Necessary and sufficient conditions for the well (6 + r³)e^(−r) to bind

In the continuum in three dimensions, H = −∇² − g v(r) (ħ = 1, mass ½), with v(r) = (6 + r³)e^(−r). For angular momenta ℓ = 0, 1, 3, 5, 6, 7 and 15, bound the coupling at which the first bound state appears.

Bounds and their coefficients are rounded outwards (lower bounds down, sufficient couplings up). The table of lower bounds and the errors come from the printed numbers.

With t = ln r and λ = ℓ + ½, a sector binds exactly when some w(t), which stands for √r times the radial function, has ∫(w′² + λ²w²) dt < g∫q w² dt, where q = r²v. Hölder's inequality and the sharp Sobolev inequality on the line then require g^p I(p) ≥ C(2λ)^(2p−1), with I(p) = ∫q^p dt and C = p^p Γ(p)²/((p − 1)^(p−1) Γ(2p)) (Glaser–Martin–Grosse–Thirring). p = 1 is Bargmann's condition.

I(1) = ∫ [(6r + r⁴)e^(−r)] dr = 6 + 24 = 30, so g ≥ λ/15
I(5/4) = ∫ r^(3/2) (6 + r³)^(5/4) e^(−5r/4) dr ≈ 56.4986, so g ≥ 0.10226λ^(6/5)
I(3/2) = ∫ r²(6 + r³)^(3/2) e^(−3r/2) dr ≈ 109.605, so g ≥ 0.11150λ^(4/3)
I(2) = ∫ [(36r³ + 12r⁶ + r⁹)e^(−2r)] dr = 27/2 + 135/2 + 2835/8 = 3483/8 = 435.375, so g ≥ 0.11067λ^(3/2)
I(3) = ∫ [(216r⁵ + 108r⁸ + 18r¹¹ + r¹⁴)e^(−3r)] dr = 453755200/59049 ≈ 7684.38, so g ≥ 0.097853λ^(5/3)
I(4) = ∫ [(1296r⁷ + 864r¹⁰ + 216r¹³ + 24r¹⁶ + r¹⁹)e^(−4r)] dr ≈ 145722, so g ≥ 0.087822λ^(7/4)
I(6) = ∫ [(46656r¹¹ + 46656r¹⁴ + 19440r¹⁷ + 4320r²⁰ + 540r²³ + 36r²⁶ + r²⁹)e^(−6r)] dr ≈ 5.76827×10⁷, so g ≥ 0.075902λ^(11/6)
p → ∞ is Hardy's bound. q peaks at r ≈ 4.85, where dq/dr = r(12 − 6r + 5r³ − r⁴)e^(−r) vanishes, and q ≤ 52606/2379 gives g ≥ 0.045222λ².

The resulting lower bounds on g are:
ℓ | p = 1 | 5/4 | 3/2 | 2 | 3 | 4 | 6 | ∞
0 | 0.0333 | 0.04451 | 0.0442 | 0.0391 | 0.0308 | 0.0261 | 0.0212 | 0.0113
1 | 0.100 | 0.166 | 0.191 | 0.2033 | 0.192 | 0.178 | 0.159 | 0.101
3 | 0.233 | 0.459 | 0.592 | 0.724 | 0.7895 | 0.7865 | 0.754 | 0.553
5 | 0.366 | 0.790 | 1.08 | 1.42 | 1.676 | 1.7347 | 1.728 | 1.36
6 | 0.433 | 0.966 | 1.35 | 1.83 | 2.21 | 2.323 | 2.3474 | 1.91
7 | 0.500 | 1.14 | 1.63 | 2.27 | 2.81 | 2.985 | 3.0516 | 2.54
15 | 1.03 | 2.74 | 4.30 | 6.75 | 9.42 | 10.6 | 11.54 | 10.8

As v never rises, the s wave also needs √g ∫√v dr ≥ π/2 (Calogero–Cohn), and ∫√v dr ≈ 10.1601 gives g ≥ 0.0239. Martin's s-wave condition is g² ∫v dr ∫r²v dr ≥ 1. Here ∫v dr = 6 + 6 = 12 and ∫r²v dr = 12 + 120 = 132, so g ≥ 0.0251.

Any trial w gives a sufficient coupling, the left side's integral over the right's. Calogero's has a kink at r = R, and the Sobolev optimizers are smooth.
ℓ = 0: √min(r/R, R/r) with R = 4.4 gives 1/19.675, or 0.0509. √sech(ln(r/4.1)) gives (3π/8)/25.7405, or 0.04577.
ℓ = 1: min(r/R, R/r)^(3/2) with R = 4.6 gives 3/11.322, or 0.265. sech(3 ln(r/4.4)/2) gives 4/19.5007, or 0.20513.
ℓ = 3: min(r/R, R/r)^(7/2) with R = 4.7 gives 7/5.8614, or 1.195. sech²(7 ln(r/4.6)/4) gives (56/5)/14.0795, or 0.7955.
ℓ = 5: min(r/R, R/r)^(11/2) with R = 4.8 gives 11/3.8879, or 2.83. sech³(11 ln(r/4.7)/6) gives (704/35)/11.5069, or 1.7481.
ℓ = 6: min(r/R, R/r)^(13/2) with R = 4.8 gives 13/3.3193, or 3.92. sech⁵(13 ln(r/4.7)/10) gives (6656/231)/12.2183, or 2.3583.
ℓ = 7: min(r/R, R/r)^(15/2) with R = 4.8 gives 15/2.8935, or 5.19. sech⁵(3 ln(r/4.7)/2) gives (2560/77)/10.8825, or 3.0551.
ℓ = 15: min(r/R, R/r)^(31/2) with R = 4.8 gives 31/1.4199, or 21.9. sech⁸(31 ln(r/4.8)/16) gives (1015808/12155)/6.99755, or 11.943.

A validated node count gives the true thresholds, and relative errors are measured from the middle of its interval. The table has them for the better upper bound and for the best finite p above. Its last columns share out the latter's loss, unless that is negligible, between the two inequalities, in the true state (uncertified).
ℓ | between | upper bound's error | p | its error | Hölder's share | Sobolev's
0 | 0.045341 and 0.045342 | 0.95% | 5/4 | 1.8% | 77% | 23%
1 | 0.204792 and 0.204793 | 0.16% | 2 | 0.73% | 83% | 17%
3 | 0.79368 and 0.79369 | 0.23% | 3 | 0.53% | 71% | 29%
5 | 1.74317 and 1.74318 | 0.28% | 4 | 0.49% | 63% | 37%
6 | 2.35340 and 2.35341 | 0.21% | 6 | 0.26% | 59% | 41%
7 | 3.05400 and 3.05401 | 0.036% | 6 | 0.079% | 72% | 28%
15 | 11.9138 and 11.9139 | 0.24% | 6 | 3.1% | 53% | 47%